Choosing operators to bound an ionization energy: two C–H σ bonds of [F···CH₃···SH]⁻ with C 1.43 Å from F and 3.01 Å from S

The reacting complex [F···CH₃···SH]⁻, with C 1.43 Å from F and 3.01 Å from S, in a straight line. Bond lengths in Å: C–H3, C–H4 1.08. We keep 4 electrons in 4 localized RHF/6-31G* orbitals, and freeze the other 32. Filled in the mean field: 1 = σ(C–H3), 2 = σ(C–H4). Empty: 3 = σ*(C–H3), 4 = σ*(C–H4).

Let a_p and b_p remove an up and a down electron from orbital p, and E_pq = a_p†a_q + b_p†b_q. Then H = Σ h_pq E_pq + ½ Σ (pq|rs) (E_pq E_rs − δ_qr E_ps) is defined by these rounded integrals, with h_pq = h_qp and (pq|rs) = (qp|rs) = (rs|pq). Any others are set to zero. That can drop small repulsion integrals, apart from their mean field, which we add to h. With that and the rounding, this H is only a model of the active space. Energies are in millihartree.
h11 = −2050, h22 = −2050, h33 = −1139, h44 = −1139, h12 = −143, h13 = −182, h14 = −53, h23 = −53, h24 = −182, h34 = −37
(11|11) = 714, (11|22) = 408, (11|33) = 646, (11|44) = 413, (22|22) = 714, (22|33) = 413, (22|44) = 646, (33|33) = 636, (33|44) = 414, (44|44) = 636
(12|12) = 15, (13|13) = 157, (14|14) = 20, (23|23) = 20, (24|24) = 157, (34|34) = 20
(11|12) = 18, (11|13) = 4, (11|14) = 4, (11|23) = 29, (11|24) = 97, (11|34) = 4, (22|12) = 18, (22|13) = 97, (22|14) = 29, (22|23) = 4, (22|24) = 4, (22|34) = 4, (33|12) = 11, (33|13) = −13, (33|23) = 21, (33|24) = 99, (44|12) = 11, (44|13) = 99, (44|14) = 21, (44|24) = −13
(12|13) = 9, (12|14) = 15, (12|23) = 15, (12|24) = 9, (12|34) = 14, (13|14) = 4, (13|23) = −5, (13|24) = 40, (13|34) = −6, (14|23) = 14, (14|24) = −5, (14|34) = 17, (23|24) = 4, (23|34) = 17, (24|34) = −6

Let E₁ be the lowest energy of this finite-basis H for 4 electrons with total spin 0 (sector 1), and E₂ that for 3 electrons with total spin 1/2 (sector 2), in the same orbitals. To bound E₂ − E₁ we need both energies from both sides. ⟨H⟩ is linear in the moments γ_pq = ⟨E_pq⟩ and Γ(pq|rs) = ⟨E_pq E_rs⟩ − δ_qr γ_ps, the spin-free one- and two-electron reduced density matrices (RDMs). As H is real, we can take the state to be real, with γ_pq = γ_qp and Γ(pq|rs) = Γ(rs|pq) = Γ(qp|sr). Minimizing ⟨H⟩ over all values of the moments that meet a chosen set of necessary conditions is a semidefinite program, and gives a lower bound (the variational 2-RDM method, or bootstrap).

Our operators are the excitations E_pq, the triplet excitations M_pq = √6 b_p†a_q, the singlet pairs S_pq = b_q a_p + b_p a_q, the triplet pairs T_pq = √6 a_q a_p, the hole pairs S† and T†, and c_p = √2 a_p and c†. The square roots only clear fractions. Averaging a state over all directions of its spin leaves γ and Γ unchanged, so we always do so, for trial states too. Then γ and Γ determine the averages of our operators' products. Normal ordering gives
⟨E_pq†E_rs⟩ = δ_pr γ_qs + Γ(qp|rs)
⟨M_pq†M_rs⟩ = 3δ_pr γ_qs − Γ(qp|rs) − 2Γ(qs|rp)
⟨S_pq†S_rs⟩ = Γ(pr|qs) + Γ(ps|qr)
⟨T_pq†T_rs⟩ = Γ(pr|qs) − Γ(ps|qr)
For holes, add 2δ_pq w_rs + 2δ_rs w_pq − δ_ps w_rq − δ_rq w_ps to each Γ(pq|rs), where w = δ − γ.

The N-representability conditions that we impose are:
- Sum rules, two for the number of electrons and one for the total spin: in sector 1, Σ γ_pp = 4, Σ_r Γ(pq|rr) = 3γ_pq and Σ_r Γ(pr|rq) = 0, and in sector 2, Σ γ_pp = 3, Σ_r Γ(pq|rr) = 2γ_pq and Σ Γ(pq|qp) = 0.
- Box bounds: 0 ≤ γ_pp ≤ 2, 0 ≤ Γ(pp|qq) ≤ 4, and any other γ is within ±1 and Γ within ±2.
- ⟨A†A⟩ ≥ 0 for each single operator A above.
- The square O†O has ⟨O†O⟩ ≥ 0 for every real combination O of the operators in a chosen basis, so that their moment matrix ⟨A†B⟩ is positive semidefinite. It has a block for each type of operator, and the constant 1 counts as type E. Complete blocks give the P (S, T), Q (S†, T†) and G (E, M) conditions.

This H is small enough to diagonalize, so we do that first. To make a trial state for each sector, we take the main kets of its exact lowest state, and optimize and round their amplitudes. Each trial state, which we don't normalize, gives an upper bound. In its kets, pq creates the singlet pair a_p†b_q† + a_q†b_p†, pp creates a_p†b_p†, and a lone p creates a_p†.
ψ₁ = 500|11 22⟩ − 44|11 44⟩ − 44|22 33⟩ − 9|13 24⟩ − 5|14 23⟩ − 4|11 33⟩ − 4|12 33⟩ − 4|12 44⟩ − 4|22 44⟩ + 4|33 44⟩
Its energy is U₁ ≈ −5200.517, and its correlation energy, counted from its first ket, is 31. The orbitals hold 1.98, 1.98, 0.02 and 0.02 electrons.

ψ₂ = 100|11 2⟩ − 100|22 1⟩ + 7|13 2⟩ − 7|24 1⟩ − 7|33 2⟩ + 7|44 1⟩ − 2|13 4⟩ + 2|14 2⟩ − 2|23 1⟩ + 2|24 3⟩ − |11 3⟩ − |14 3⟩ + |22 4⟩ + |23 4⟩
Its energy is U₂ ≈ −4769.172, and its correlation energy, counted from the determinant of its most occupied natural orbitals, is 17.7. The orbitals hold 1.49, 1.49, 0.01 and 0.01 electrons. We also solve each sector with complete blocks beforehand, and use those bounds and the exact energies to decide when to stop.

Each sector's gap is its U minus its lower bound, a gain is a rise of that bound, and the window on E₂ − E₁ is the sum of the two gaps. We use one basis for both sectors. We start with the operators that act only within orbitals {1, 3} or {2, 4}:
Complete blocks: c, c†
Block E: 1, E11, E13, E22, E24, E31, E33, E42, E44
Block M: M11, M13, M22, M24, M31, M33, M42, M44
Block S: all but S12, S14, S23 and S34
Block S†: all but S12†, S14†, S23† and S34†
Block T: T13, T24
Block T†: T13†, T24†
The bounds are then −6048 and −5626.

At each step we look for single operators or groups of up to three that would rule out either sector's minimizer, and shortlist them by cheap estimates that use the trial states. We try each candidate by solving both sectors again, and keep the one that narrows the window most per operator. Those that we show or work through are picked afterwards: the winner, the best for each sector alone, and a sample that favours the better ones. We give each with the lowest eigenvalue that its block would have at each sector's minimizer. It can gain only where that is negative. Choices are made before rounding, and ties or very near ties are broken arbitrarily. Gains, losses and computed bounds follow from the rounded gaps, so a very small gain or loss shows as zero. Moments, matrix entries, weights and other diagnostics are each rounded from unrounded values, so they can disagree in the last digits, or show as zero when small. Numbers are computed in floating point unless they are called proved. Proved bounds are rounded outwards, and their differences come from the printed numbers. By the minimizer we mean the optimal moments, taken near their analytic centre if they aren't unique.

The dual solution is a certificate: it writes ⟨H⟩ as the bound plus nonnegative terms, such as weighted squares. A term's slack is its value in ψ, so the slacks add up to the gap and show where the bound, or ψ, falls short. In a tight certificate, an operator's square can therefore have a large weight only if the operator nearly annihilates ψ. A certificate's split into squares isn't unique, so squares that we quote in different places can come from different splits.

Step 1. The gaps are 847 and 857. We try 20 candidates, and show 7.
Sector 1. Slack in each block or other part of the certificate, leaving out any that rounds to zero: box bounds 839, E 1, M 2, S 1, S† 1, c 1, c† 2.
The minimizer in sector 1 has Γ(12|13) = −2 (0.00 in ψ₁; coefficient 18 in ⟨H⟩, counting every term with this moment), γ11 = 1.98, γ33 = 0.02, Γ(12|21) = −1.98 and Γ(13|31) = 0. For O = E13 + E21,
⟨O†O⟩ = [γ33 + Γ(13|31)] + [γ11 + Γ(12|21)] + 2Γ(12|13) = 0.02 + 0.00 − 4.00 = −3.98, against 0.03 in ψ₁.
add | eigenvalue in sector 1 | in sector 2 | gain in sector 1 | in sector 2
E21 | −5.1 | −4.7 | 281 | 184
M12 | −16 | −15 | 405 | 327
M21 | −16 | −15 | 405 | 327
M23 | −16 | −16 | 270 | 248
M32 | −14 | −14 | 214 | 199
M41 | −14 | −14 | 214 | 199
S34† | −8.1 | −8.0 | 258 | 132
We keep M12, which moves an electron from σ(C–H4) to σ(C–H3) and flips its spin. Since M12 puts an electron into the nearly full σ(C–H3), it nearly annihilates ψ₁, and its square averages to only 0.046 there. The new certificate in sector 1 has M12 in the square of M12 − 0.14 M13 − 0.14 M42 − 0.05 M11 + …, with weight 81, and its cross terms with M12 supply 45 of the coefficient 58 of Γ(14|22) in ⟨H⟩.

Step 2. The gaps are 442 and 530. We try 19 candidates, and show 7.
Sector 1. Slack by part: box bounds 400, E 4, M 20, S 3, c 8, c† 7.
Sector 1. Terms with most slack, taking at most one from each block: 34(2 + Γ(14|44)) has 68; 34(2 + Γ(23|33)) has 68.
The minimizer in sector 2 has Γ(33|34) = 2 (0.00 in ψ₂; coefficient 0 in ⟨H⟩) and Γ(14|33) = 2 (0.00 in ψ₂; coefficient 0 in ⟨H⟩). For A = M43, B = M13 and C = M33,
⟨A†A⟩ = 3γ33 − 2Γ(33|44) − Γ(34|43) = 0.07
⟨A†B⟩ = −Γ(13|34) − 2Γ(14|33) = −6, ⟨B†B⟩ = 3γ33 − 2Γ(11|33) − Γ(13|31) = 0.06
⟨A†C⟩ = −3Γ(33|34) = −6, ⟨B†C⟩ = −3Γ(13|33) = 0.02, ⟨C†C⟩ = 3γ33 − 3Γ(33|33) = 0.01
So O = A + 0.7B + 0.7C has ⟨O†O⟩ = −17, against 0.1 in ψ₂.
add | eigenvalue 1 | eigenvalue 2 | gain 1 | gain 2
E14, E32, E41 | −6.5 | −7.6 | 308 | 303
E32 | −3.5 | −3.9 | 130 | 130
M14 | −13 | −14 | 165 | 159
M23 | −12 | −13 | 175 | 178
M34 | −16 | −16 | 189 | 218
M43 | −16 | −16 | 205 | 228
S23 | −6.9 | −7.3 | 157 | 132
We keep M43, which moves an electron from σ*(C–H3) to σ*(C–H4) and flips its spin. Since M43 takes an electron from the nearly empty σ*(C–H3), it nearly annihilates ψ₂, and its square averages to only 0.035 there. The new certificate in sector 2 has M43 in the square of M43 − 0.4 M12 + 0.24 M13 + 0.22 M42 + …, with weight 25, and its cross terms with M43 supply all of the coefficient −12 of Γ(13|34) in ⟨H⟩.

Step 3. The gaps are 236.7 and 302. We try 17 candidates, and show 6.
Sector 1. The off-diagonal moments that lower the minimizer's energy most, relative to ψ₁, are Γ(23|33) = −2 (0.00 in ψ₁; coefficient 42 in ⟨H⟩), Γ(14|44) = −1.81 (0.00 in ψ₁; coefficient 42 in ⟨H⟩), Γ(12|24) = −2 (0.00 in ψ₁; coefficient 18 in ⟨H⟩) and Γ(12|31) = −2 (0.00 in ψ₁; coefficient 18 in ⟨H⟩).
Sector 2. Slack by part: box bounds 211, E 5, M 67, S 3, S† 2, c 5, c† 9.
Sector 2. Off the diagonal, the energy is lowered most by Γ(14|44) = −2 (0.00 in ψ₂; coefficient 42 in ⟨H⟩), Γ(23|33) = −2 (0.00 in ψ₂; coefficient 42 in ⟨H⟩) and Γ(12|24) = −2 (0.03 in ψ₂; coefficient 18 in ⟨H⟩).
The minimizer in sector 2 has Γ(23|33) = −2 (0.00 in ψ₂; coefficient 42 in ⟨H⟩), Γ(22|33) = 0.03, Γ(23|32) = −0.03 and Γ(33|33) = 0.02. For O = S23 + S33,
⟨O†O⟩ = [Γ(22|33) + Γ(23|32)] + 2Γ(33|33) + 4Γ(23|33) = 0.00 + 0.04 − 8.00 = −7.96, against 0.02 in ψ₂.
add | eigenvalue 1 | eigenvalue 2 | gain 1 | gain 2
E14 | −3.3 | −3.8 | 106.8 | 107
E41 | −2.9 | −3.2 | 77.7 | 87
M14 | −12 | −12 | 107.2 | 129
M23 | −12 | −11 | 106.2 | 105
M32 | −10 | −11 | 104.8 | 100
S23 | −4.9 | −5.2 | 68.9 | 69
We keep M14, which moves an electron from σ*(C–H4) to σ(C–H3) and flips its spin. To see why M14 and M12 go together, note that M14|24 1⟩ = M12|22 1⟩. These kets have amplitudes −7 and −100 in ψ₂, so they cancel in M14 − 0.07 M12. Its square averages to 0.011 in ψ₂, against 0.016 for M14 alone. The new certificate in sector 2 has M14 in the square of M14 + 0.14 M11 − 0.09 M22 − 0.06 M12 + …, with weight 48, and its cross terms with M14 supply all of the coefficient 18 of Γ(12|24) in ⟨H⟩.

Step 4. The gaps are 129.5 and 173.0. We try 17 candidates, and show 9.
Sector 1. Slack by part: box bounds 106, E 2, M 13, S 1, S† 2, c 2, c† 4.
Sector 1. Terms with most slack: 34(2 + Γ(23|33)) has 68; 10(2 − Γ(13|23)) has 20.
Sector 1. Off the diagonal, the energy is lowered most by Γ(23|33) = −2 (0.00 in ψ₁; coefficient 42 in ⟨H⟩), Γ(12|31) = −1.75 (0.00 in ψ₁; coefficient 18 in ⟨H⟩) and Γ(24|43) = 2 (0.00 in ψ₁; coefficient −12 in ⟨H⟩).
Sector 2. Slack by part: box bounds 105, single operators 1, E 6, M 45, S 4, S† 3, c 3, c† 6.
The minimizer in sector 2 has Γ(23|33) = −2 (0.00 in ψ₂; coefficient 42 in ⟨H⟩), γ33 = 0.04, Γ(22|33) = 0.04, Γ(23|32) = −0.04 and Γ(33|33) = 0.04. For O = M23 − M33,
⟨O†O⟩ = [3γ33 − 2Γ(22|33) − Γ(23|32)] + [3γ33 − 3Γ(33|33)] + 6Γ(23|33) = 0.08 + 0.00 − 12.00 = −11.92, against less than 0.1 in ψ₂.
add | eigenvalue 1 | eigenvalue 2 | gain 1 | gain 2
E12 | −1.6 | −1.4 | 7.6 | 28.5
E21 | −1.1 | −1.2 | 10.6 | 26.7
E23 | −3.3 | −3.6 | 110.6 | 115.9
E32 | −2.8 | −3.0 | 84.3 | 82.6
M21 | −0.86 | −2.4 | 14.0 | 30.9
M23 | −11 | −11 | 114.1 | 122.8
S23 | −4.7 | −5.4 | 73.0 | 90.4
S34† | −3.4 | −3.4 | 19.1 | 17.5
T23 | −0.052 | −1.2 | 3.3 | 13.4
We keep M23, which moves an electron from σ*(C–H3) to σ(C–H4) and flips its spin.

Step 5. The gaps are 15.38 and 50.2. We try 20 candidates, and show 7.
Sector 2. Terms with most slack: the square of M13 − 0.83 M12 − 0.79 M14 + 0.61 M43 + … with weight 11 has 20; the square of E24 + 0.47 E13 − 0.19 E22 + 0.31 + … with weight 148 has 5; the square of S33 − 0.71 S13 − 0.32 S24 + 0.27 S44 + … with weight 110 has 5.
Sector 2. Off the diagonal, the energy is lowered most by Γ(11|23) = −0.29 (0.04 in ψ₂; coefficient 58 in ⟨H⟩), γ14 = 0.21 (0.05 in ψ₂; coefficient −106 in ⟨H⟩), Γ(24|24) = −0.16 (−0.07 in ψ₂; coefficient 157 in ⟨H⟩) and Γ(13|13) = −0.15 (−0.07 in ψ₂; coefficient 157 in ⟨H⟩).
The minimizer in sector 2 has Γ(12|13) = −0.70 (0.00 in ψ₂; coefficient 18 in ⟨H⟩), γ11 = 1.42, γ33 = 0.04, Γ(11|22) = 1.98, Γ(11|33) = 0.01, Γ(12|21) = −0.96 and Γ(13|31) = 0.01. For O = M13 − 0.8 M21,
⟨O†O⟩ = [3γ33 − 2Γ(11|33) − Γ(13|31)] + 0.64[3γ11 − 2Γ(11|22) − Γ(12|21)] + 4.8Γ(12|13) = 0.09 + 0.81 − 3.36 = −2.46, against 1.0 in ψ₂.
add | eigenvalue 1 | eigenvalue 2 | gain 1 | gain 2
E14 | −0.041 | −0.22 | 1.83 | 10.1
E21 | −0.13 | −0.63 | 5.06 | 16.0
E34 | −0.12 | −0.13 | 3.27 | 4.9
M21 | −0.40 | −2.4 | 8.00 | 34.1
M34 | −0.35 | −0.50 | 4.54 | 10.4
S12 | −0.065 | −0.58 | 2.83 | 12.1
T12†, T23† | −0.071 | −0.27 | 5.01 | 3.3
We keep M21, which moves an electron from σ(C–H3) to σ(C–H4) and flips its spin. The operator M21 + M11 puts an electron into the combination of orbitals φ2 + φ1 (where φ_p is orbital p), which already holds 1.98 electrons. So its square averages to only 0.078 in ψ₂, against 1.5 for M21 alone. The new certificate in sector 2 has M21 in the square of M21 + 0.94 M11 − 0.77 M24 − 0.68 M22 + …, with weight 19, and its cross terms with M21 supply −88 of the coefficient −106 of γ14 in ⟨H⟩.

Step 6. The gaps are 7.38 and 16.05. We try 23 candidates, and show 8.
The minimizer in sector 2 has Γ(14|24) = 0.102 (−0.03 in ψ₂; coefficient −10 in ⟨H⟩), Γ(11|22) = 1.97, Γ(12|21) = −0.98, Γ(12|22) = 0.48, Γ(22|22) = 0.96, Γ(24|24) = −0.12 and Γ(44|44) = 0.017. For O = S44 − 0.5 S12 + 0.3 S22,
⟨O†O⟩ = 2Γ(44|44) + 0.25[Γ(11|22) + Γ(12|21)] + 0.18Γ(22|22) − 2Γ(14|24) + 1.2Γ(24|24) − 0.6Γ(12|22) = 0.034 + 0.248 + 0.173 − 0.204 − 0.144 − 0.288 = −0.181, against 0.12 in ψ₂.
add | eigenvalue 1 | eigenvalue 2 | gain 1 | gain 2
E41 | −0.0059 | −0.017 | 0.84 | 1.13
M32 | −0.039 | −0.051 | 1.46 | 1.18
S12 | −0.015 | −0.35 | 0.74 | 6.26
S14† | −0.013 | −0.043 | 0.51 | 1.07
T23 | −0.012 | −0.057 | 0.19 | 1.39
T34 | −0.0072 | −0.13 | 0.24 | 0.99
T12†, T14†, T23† | −0.038 | −0.0051 | 2.88 | 0.01
T12†, T23†, T34† | −0.021 | −0.0019 | 0.70 | 0.00
We keep S12, which takes a singlet pair from σ(C–H3) and σ(C–H4). Note that S12|11 2⟩ = −0.5 S22|22 1⟩. These kets have amplitudes 100 and −100 in ψ₂, so they cancel in S12 − 0.5 S22. Its square averages to 0.49 in ψ₂, against 1.0 for S12 alone. The new certificate in sector 2 has S12 in the square of S24 − 0.62 S33 − 0.48 S44 + 0.42 S13 + 0.34 S12 − 0.31 S22 + …, with weight 40, and its cross terms with S12 supply 11 of the coefficient 58 of Γ(11|23) in ⟨H⟩.

Step 7. The gaps are 6.64 and 9.79. We try 23 candidates, and show 5.
Sector 2. Terms with most slack: the square of M13 + 0.93 M24 − 0.44 M21 − 0.42 M12 + … with weight 38 has 2.3; the square of E24 + 0.65 E13 + 0.19 E44 + 0.11 E31 + … with weight 175 has 1.7.
The minimizer in sector 1 has Γ(34|44) = 0.020 (0.000 in ψ₁; coefficient 0 in ⟨H⟩), Γ(11|22) = 3.94, Γ(12|21) = −1.97, Γ(13|24) = −0.09, Γ(14|23) = −0.05, Γ(14|24) = 0.03, Γ(33|44) = 0.025, Γ(34|43) = −0.012 and Γ(44|44) = 0.021. For O = S34 − 0.7 S44 + 0.1 S12,
⟨O†O⟩ = [Γ(33|44) + Γ(34|43)] + 0.98Γ(44|44) + 0.01[Γ(11|22) + Γ(12|21)] − 2.8Γ(34|44) + 0.2[Γ(13|24) + Γ(14|23)] − 0.28Γ(14|24) = 0.013 + 0.021 + 0.020 − 0.056 − 0.028 − 0.008 = −0.038, against 0.023 in ψ₁.
add | eigenvalue 1 | eigenvalue 2 | gain 1 | gain 2
E43 | −0.026 | −0.021 | 1.04 | 1.17
M34 | −0.23 | −0.26 | 1.92 | 1.45
S34 | −0.040 | −0.070 | 2.09 | 1.74
S12† | −0.0063 | −0.025 | 0.30 | 1.05
T14, T23 | −0.044 | −0.050 | 1.92 | 1.94
We keep S34, which takes a singlet pair from σ*(C–H3) and σ*(C–H4). Note that S34|13 24⟩ = S12|11 22⟩ and S34|14 23⟩ = S12|11 22⟩. In ψ₁, |13 24⟩, |14 23⟩ and |11 22⟩ have amplitudes −9, −5 and 500, so they cancel in S34 + 0.028 S12. Its square averages to 0.00010 in ψ₁, against 0.0017 for S34 alone. The new certificate in sector 1 has S34 in the square of S34 − 0.39 S13 − 0.18 S44 + 0.06 S12 + …, with weight 114, and its cross terms with S34 supply 14 of the coefficient 80 of Γ(13|24) in ⟨H⟩.

Step 8. The gaps are 4.55 and 8.05. We try 25 candidates, and show 5.
Sector 2. Off the diagonal, the energy is lowered most by Γ(13|24) = −0.08 (−0.03 in ψ₂; coefficient 80 in ⟨H⟩), Γ(24|24) = −0.090 (−0.069 in ψ₂; coefficient 157 in ⟨H⟩) and Γ(13|22) = 0.056 (0.072 in ψ₂; coefficient 194 in ⟨H⟩).
The minimizer in sector 2 has Γ(22|23) = 0.094 (0.05 in ψ₂; coefficient 8 in ⟨H⟩), Γ(22|33) = 0.004 (0.012 in ψ₂), Γ(22|22) = 0.97 and Γ(23|32) = 0.004. For O = S23 − 0.1 S22,
⟨O†O⟩ = [Γ(22|33) + Γ(23|32)] + 0.02Γ(22|22) − 0.4Γ(22|23) = 0.0080 + 0.0194 − 0.0376 = −0.0102, against 0.0064 in ψ₂.
add | eigenvalue 1 | eigenvalue 2 | gain 1 | gain 2
E14 | −0.0025 | −0.024 | 0.14 | 0.66
E23 | −0.0016 | −0.015 | 0.13 | 0.50
M32 | −0.010 | −0.029 | 0.51 | 0.93
M41 | −0.0063 | −0.023 | 0.21 | 0.64
S23 | −0.0031 | −0.021 | 0.17 | 1.06
We keep M32, which moves an electron from σ(C–H4) to σ*(C–H3) and flips its spin.

Step 9. The gaps are 4.04 and 7.12. We try 22 candidates, and show 9.
Sector 1. Terms with most slack: the square of M13 + 0.99 M24 − 0.89 M21 − 0.83 M12 + … with weight 16 has 1.0; the square of E22 + 0.99 E44 + 0.46 E13 − 2 + … with weight 322 has 0.35.
The minimizer in sector 2 has Γ(13|43) = 0.048 (0.00 in ψ₂; coefficient −12 in ⟨H⟩), Γ(11|44) = 0.00, Γ(14|41) = 0.00 and Γ(33|33) = 0.01. For O = S14 − S33,
⟨O†O⟩ = [Γ(11|44) + Γ(14|41)] + 2Γ(33|33) − 4Γ(13|43) = 0.000 + 0.020 − 0.192 = −0.172, against 0.033 in ψ₂.
add | eigenvalue 1 | eigenvalue 2 | gain 1 | gain 2
E12 | −0.0035 | −0.016 | 0.26 | 0.57
E23 | −0.0025 | −0.0086 | 0.15 | 0.34
E32 | −0.00074 | −0.00029 | 0.16 | 0.06
E43 | −0.00027 | −0.0087 | 0.02 | 0.43
S14 | −0.043 | −0.11 | 0.19 | 1.00
S12† | −0.000049 | −0.014 | 0.00 | 0.43
S23† | −0.000016 | −0.010 | 0.00 | 0.25
T14, T23 | −0.018 | −0.034 | 0.70 | 1.10
T14† | −0.0046 | 0.036 | 0.20 | 0.00
We keep S14, which takes a singlet pair from σ(C–H3) and σ*(C–H4). Note that S14|24 1⟩ = −0.5 S11|11 2⟩ and S14|14 2⟩ = S11|11 2⟩. In ψ₂, |24 1⟩, |14 2⟩ and |11 2⟩ have amplitudes −7, 2 and 100, so they cancel in S14 − 0.055 S11. Its square averages to 0.0024 in ψ₂, against 0.0083 for S14 alone. The new certificate in sector 2 has S14 in the square of S14 + 0.98 S24 − 0.33 S44 − 0.09 S11 − 0.05 S33 + …, with weight 57, and its cross terms with S14 supply −10 of the coefficient −12 of Γ(13|43) in ⟨H⟩.

Step 10. The gaps are 3.85 and 6.12. We try 25 candidates, and show 6.
Sector 1. Off the diagonal, the energy is lowered most by Γ(14|22) = −0.034 (0.000 in ψ₁; coefficient 58 in ⟨H⟩), Γ(13|24) = −0.073 (−0.052 in ψ₁; coefficient 80 in ⟨H⟩), Γ(13|22) = −0.009 (0.000 in ψ₁; coefficient 194 in ⟨H⟩) and Γ(13|13) = −0.184 (−0.174 in ψ₁; coefficient 157 in ⟨H⟩).
The minimizer in sector 1 has Γ(12|43) = −0.023 (−0.010 in ψ₁; coefficient 28 in ⟨H⟩), Γ(34|43) = −0.008 (0.000 in ψ₁; coefficient 20 in ⟨H⟩), γ22 = 1.980, γ44 = 0.020 and Γ(12|21) = −1.968. For O = E12 + E34,
⟨O†O⟩ = [γ22 + Γ(12|21)] + [γ44 + Γ(34|43)] + 2Γ(12|43) = 0.012 + 0.012 − 0.046 = −0.022, against 0.015 in ψ₁.
add | eigenvalue 1 | eigenvalue 2 | gain 1 | gain 2
E12 | −0.0027 | −0.022 | 0.27 | 0.95
E12, E34 | −0.015 | −0.025 | 1.16 | 1.42
E21, E23 | −0.0025 | −0.025 | 0.17 | 1.42
M34 | −0.0093 | −0.015 | 0.11 | 0.55
S34† | −0.0026 | −0.0053 | 0.13 | 0.32
T34 | −0.000054 | −0.0051 | 0.00 | 0.25
We keep E12 and E34.

Step 11. The gaps are 2.692 and 4.70. We try 26 candidates, and show 7.
Sector 1. Terms with most slack: the square of E12 + 0.99 E34 + 0.45 E24 − 0.23 E44 + … with weight 51 has 0.8; the square of M44 + 0.73 M22 + 0.23 M11 + 0.15 M24 + … with weight 147 has 0.37; the square of S44 + 0.78 S33 − 0.22 S24 + 0.2 S34 + … with weight 74 has 0.26.
Sector 1. Off the diagonal, the energy is lowered most by Γ(24|24) = −0.184 (−0.174 in ψ₁; coefficient 157 in ⟨H⟩), Γ(13|13) = −0.184 (−0.174 in ψ₁; coefficient 157 in ⟨H⟩) and Γ(11|24) = −0.007 (0.000 in ψ₁; coefficient 194 in ⟨H⟩).
Sector 2. Terms with most slack: the square of E13 + 0.51 E24 − 0.17 E11 + 0.38 + … with weight 218 has 0.9; the square of S22† − 0.15 S11† + 0.08 S13† + 0.04 S44† + … with weight 77 has 0.6; the square of M24 + 0.6 M13 + 0.56 M14 − 0.44 M44 + … with weight 60 has 0.6.
The minimizer in sector 1 has Γ(12|43) = −0.015 (−0.010 in ψ₁; coefficient 28 in ⟨H⟩) and Γ(34|34) = 0.009 (0.003 in ψ₁; coefficient 20 in ⟨H⟩). For A = E43, B = E21 and C = E34,
⟨A†A⟩ = γ33 + Γ(34|43) = 0.0149
⟨A†B⟩ = Γ(12|43) = −0.0146, ⟨B†B⟩ = γ11 + Γ(12|21) = 0.0158
⟨A†C⟩ = Γ(34|34) = 0.0086, ⟨B†C⟩ = Γ(12|34) = −0.0004, ⟨C†C⟩ = γ44 + Γ(34|43) = 0.015
So O = A + 0.8B − 0.5C has ⟨O†O⟩ = −0.0029, against 0.015 in ψ₁.
add | eigenvalue 1 | eigenvalue 2 | gain 1 | gain 2
E21, E23, E43 | −0.0087 | −0.010 | 1.449 | 0.65
E21, E43 | −0.0087 | −0.0073 | 1.374 | 0.26
E41 | −0.00086 | −0.00085 | 0.193 | 0.08
E43 | −0.0022 | −0.0013 | 0.250 | 0.15
M34 | −0.0024 | −0.0041 | 0.032 | 0.11
M41 | −0.0012 | −0.0053 | 0.041 | 0.23
T14† | −0.00066 | 0.038 | 0.020 | 0.00
We keep E21 and E43.

Step 12. The gaps are 1.318 and 4.44. We try 19 candidates, and show 6.
The minimizer in sector 2 has Γ(23|32) = −0.0083 (−0.003 in ψ₂; coefficient 20 in ⟨H⟩), Γ(22|23) = 0.062 (0.054 in ψ₂; coefficient 8 in ⟨H⟩), Γ(22|22) = 0.97 and Γ(22|33) = 0.0111. For O = S23 − 0.06 S22,
⟨O†O⟩ = [Γ(22|33) + Γ(23|32)] + 0.0072Γ(22|22) − 0.24Γ(22|23) = 0.0028 + 0.0070 − 0.0149 = −0.0051, against 0.0025 in ψ₂.
add | eigenvalue 1 | eigenvalue 2 | gain 1 | gain 2
E41 | −0.00025 | −0.0015 | 0.049 | 0.14
M34 | −0.0030 | −0.0029 | 0.097 | 0.11
M41 | −0.0014 | −0.0046 | 0.037 | 0.29
S23 | −0.00031 | −0.010 | 0.010 | 0.53
S14† | −0.000017 | −0.00082 | 0.000 | 0.05
S34† | −0.00038 | −0.0031 | 0.017 | 0.20
We keep S23, which takes a singlet pair from σ(C–H4) and σ*(C–H3).

Step 13. The gaps are 1.308 and 3.91. We try 25 candidates, and show 7.
Sector 2. Slack by part: single operators 0.11, E 1.28, M 0.68, S 0.81, S† 0.89, T 0.14.
The minimizer in sector 1 has Γ(11|33) = 0.0007 (0.0015 in ψ₁) and Γ(13|31) = 0.0006 (0.0001 in ψ₁; coefficient 157 in ⟨H⟩). For A = T13, B = T34 and C = T14,
⟨A†A⟩ = Γ(11|33) − Γ(13|31) = 0.00015
⟨A†B⟩ = Γ(13|34) − Γ(14|33) = −0.00072, ⟨B†B⟩ = Γ(33|44) − Γ(34|43) = 0.006
⟨A†C⟩ = Γ(11|34) − Γ(13|41) = −0.0032, ⟨B†C⟩ = Γ(13|44) − Γ(14|43) = 0.000, ⟨C†C⟩ = Γ(11|44) − Γ(14|41) = 0.046
So O = A + 0.1B + 0.07C has ⟨O†O⟩ = −0.00016, against 0.0014 in ψ₁.
add | eigenvalue 1 | eigenvalue 2 | gain 1 | gain 2
E23, E32, E41 | −0.0030 | −0.0022 | 0.150 | 0.41
M34 | −0.0027 | −0.0011 | 0.088 | 0.04
M41 | −0.0014 | −0.0038 | 0.034 | 0.20
S34† | −0.00029 | −0.0027 | 0.012 | 0.17
T14, T23, T34 | −0.00018 | −0.0025 | 0.003 | 0.12
T14, T34 | −0.00015 | −0.0022 | 0.002 | 0.12
T23† | −0.000067 | 0.043 | 0.001 | 0.00
We keep M41, which moves an electron from σ(C–H3) to σ*(C–H4) and flips its spin.

Step 14. The gaps are 1.274 and 3.71. We try 23 candidates, and show 8.
Sector 1. Slack by part: E 0.65, M 0.43, S 0.15, S† 0.02, T 0.01, T† 0.01.
Sector 1. Terms with most slack: the square of E22 + 0.98 E44 − 0.36 E21 − 2 + … with weight 267 has 0.40; the square of M44 − 0.61 M13 − 0.52 M11 + 0.51 M24 + … with weight 58 has 0.21.
The minimizer in sector 1 has γ44 = 0.0175 (0.0167 in ψ₁) and Γ(14|22) = −0.004 (0.000 in ψ₁; coefficient 58 in ⟨H⟩). For A = T24†, B = T12†, C = T23† and D = T14†,
⟨A†A⟩ = 6 − 3γ22 − 3γ44 + Γ(22|44) − Γ(24|42) = 0.000215
⟨A†B⟩ = 3γ14 + Γ(12|24) − Γ(14|22) = 0.00053, ⟨B†B⟩ = 6 − 3γ11 − 3γ22 + Γ(11|22) − Γ(12|21) = 0.0054
⟨A†C⟩ = −3γ34 + Γ(22|34) − Γ(23|42) = 0.00287, ⟨B†C⟩ = 3γ13 + Γ(12|23) − Γ(13|22) = −0.0002, ⟨C†C⟩ = 6 − 3γ22 − 3γ33 + Γ(22|33) − Γ(23|32) = 0.047
⟨A†D⟩ = −3γ12 + Γ(12|44) − Γ(14|42) = −0.00245, ⟨B†D⟩ = −3γ24 + Γ(11|24) − Γ(12|41) = 0.0004, ⟨C†D⟩ = Γ(12|43) − Γ(13|42) = −0.023, ⟨D†D⟩ = 6 − 3γ11 − 3γ44 + Γ(11|44) − Γ(14|41) = 0.048
So O = A − 0.1B − 0.05C + 0.03D has ⟨O†O⟩ = −0.000046, against 0.0012 in ψ₁.
add | eigenvalue 1 | eigenvalue 2 | gain 1 | gain 2
E32, E41 | −0.00026 | −0.0017 | 0.071 | 0.29
E41 | −0.00013 | −0.0010 | 0.029 | 0.13
M34 | −0.0023 | −0.0014 | 0.082 | 0.06
S12†, S34† | −0.00094 | −0.0030 | 0.029 | 0.18
S34† | −0.00021 | −0.0025 | 0.010 | 0.16
T14 | −0.000005 | −0.0014 | 0.000 | 0.05
T12†, T14†, T23† | −0.000051 | 0.012 | 0.000 | 0.00
T14† | −0.000003 | 0.040 | 0.000 | 0.00
We keep E32 and E41.

Step 15. The gaps are 1.203 and 3.42. We try 17 candidates, and show 9.
Sector 2. Terms with most slack: the square of E24 + 0.94 E13 + 0.21 E43 + 0.36 + … with weight 134 has 0.6; the square of S22† + 0.86 S11† + 0.05 S44† + 0.04 S33† + … with weight 41 has 0.5; the square of S14 − 0.97 S23 − 0.71 S33 + 0.64 S44 + … with weight 63 has 0.44.
The minimizer in sector 2 has Γ(22|22) = 0.977 (0.981 in ψ₂). For A = S22†, B = S13†, C = S44† and D = S34†,
⟨A†A⟩ = 4 − 4γ22 + 2Γ(22|22) = 0.00882
⟨A†B⟩ = 2Γ(12|32) = −0.0237, ⟨B†B⟩ = 2 − γ11 − γ33 + Γ(11|33) + Γ(13|31) = 0.51
⟨A†C⟩ = 2Γ(24|24) = −0.1654, ⟨B†C⟩ = 2Γ(14|34) = 0.000, ⟨C†C⟩ = 4 − 4γ44 + 2Γ(44|44) = 3.96
⟨A†D⟩ = 2Γ(23|24) = −0.0468, ⟨B†D⟩ = −γ14 + Γ(13|34) + Γ(14|33) = −0.046, ⟨C†D⟩ = −2γ34 + 2Γ(34|44) = −0.01, ⟨D†D⟩ = 2 − γ33 − γ44 + Γ(33|44) + Γ(34|43) = 1.98
So O = A + 0.05B + 0.04C + 0.03D has ⟨O†O⟩ = −0.00036, against 0.0064 in ψ₂.
add | eigenvalue 1 | eigenvalue 2 | gain 1 | gain 2
E14 | −0.0016 | −0.0014 | 0.036 | 0.06
M34 | −0.0016 | −0.0010 | 0.059 | 0.05
S12†, S34† | −0.00094 | −0.0028 | 0.025 | 0.16
S14† | −0.000006 | −0.0014 | 0.000 | 0.07
S34† | −0.00013 | −0.0022 | 0.007 | 0.14
T12, T14, T34 | −0.00010 | −0.0041 | 0.001 | 0.14
T14, T23, T34 | −0.00011 | −0.0030 | 0.002 | 0.11
T34 | −0.000004 | −0.0028 | 0.000 | 0.08
T23† | −0.000006 | 0.042 | 0.000 | 0.00
We keep S34†, which puts a singlet pair into σ*(C–H3) and σ*(C–H4).

With 18 operators added, the gaps are 1.196 and 3.28. We stop here, because little is left to gain in this way. Complete blocks would leave 0.947 and 2.639.

The sum-of-squares certificate for the conditions that we chose, rounded to rational numbers and verified in exact arithmetic, proves E₁ ≥ −5201.714. These are some of its main squares:
weight | operator | slack
399 | E22 + 0.99 E44 − 0.23 E21 − 2 + … | 0.24
365 | E13 + 0.16 E24 + 0.1 E31 + 0.05 E43 + … | 0.07
336 | E24 + 0.09 E42 + 0.06 E34 + 0.05 E12 + … | 0.06
68 | M13 + 0.52 M24 − 0.31 M44 + 0.24 M11 + … | 0.07

The sum-of-squares certificate for the conditions that we chose, rounded to rational numbers and verified in exact arithmetic, proves E₂ ≥ −4772.45. These are some of its main squares:
weight | operator | slack
236 | S24 − 0.56 S44 + 0.3 S13 − 0.13 S22 + … | 0.11
175 | S13 − 0.79 S33 + 0.3 S44 − 0.16 S11 + … | 0.09
94 | E22 + 0.77 E44 − 0.61 E21 − 1.16 + … | 0.30
27 | M33 + 0.98 M23 + 0.86 M14 + 0.77 M44 + … | 0.19

With the trial states, we have proved −5201.72 ≤ E₁ ≤ −5200.51 and −4772.45 ≤ E₂ ≤ −4769.17, and so 428.06 ≤ E₂ − E₁ ≤ 432.55. In particular, sector 1 is the lower. This holds for this rounded H, and is not a bound for the real molecule. Our earlier diagonalization gave E₂ − E₁ ≈ 431.19.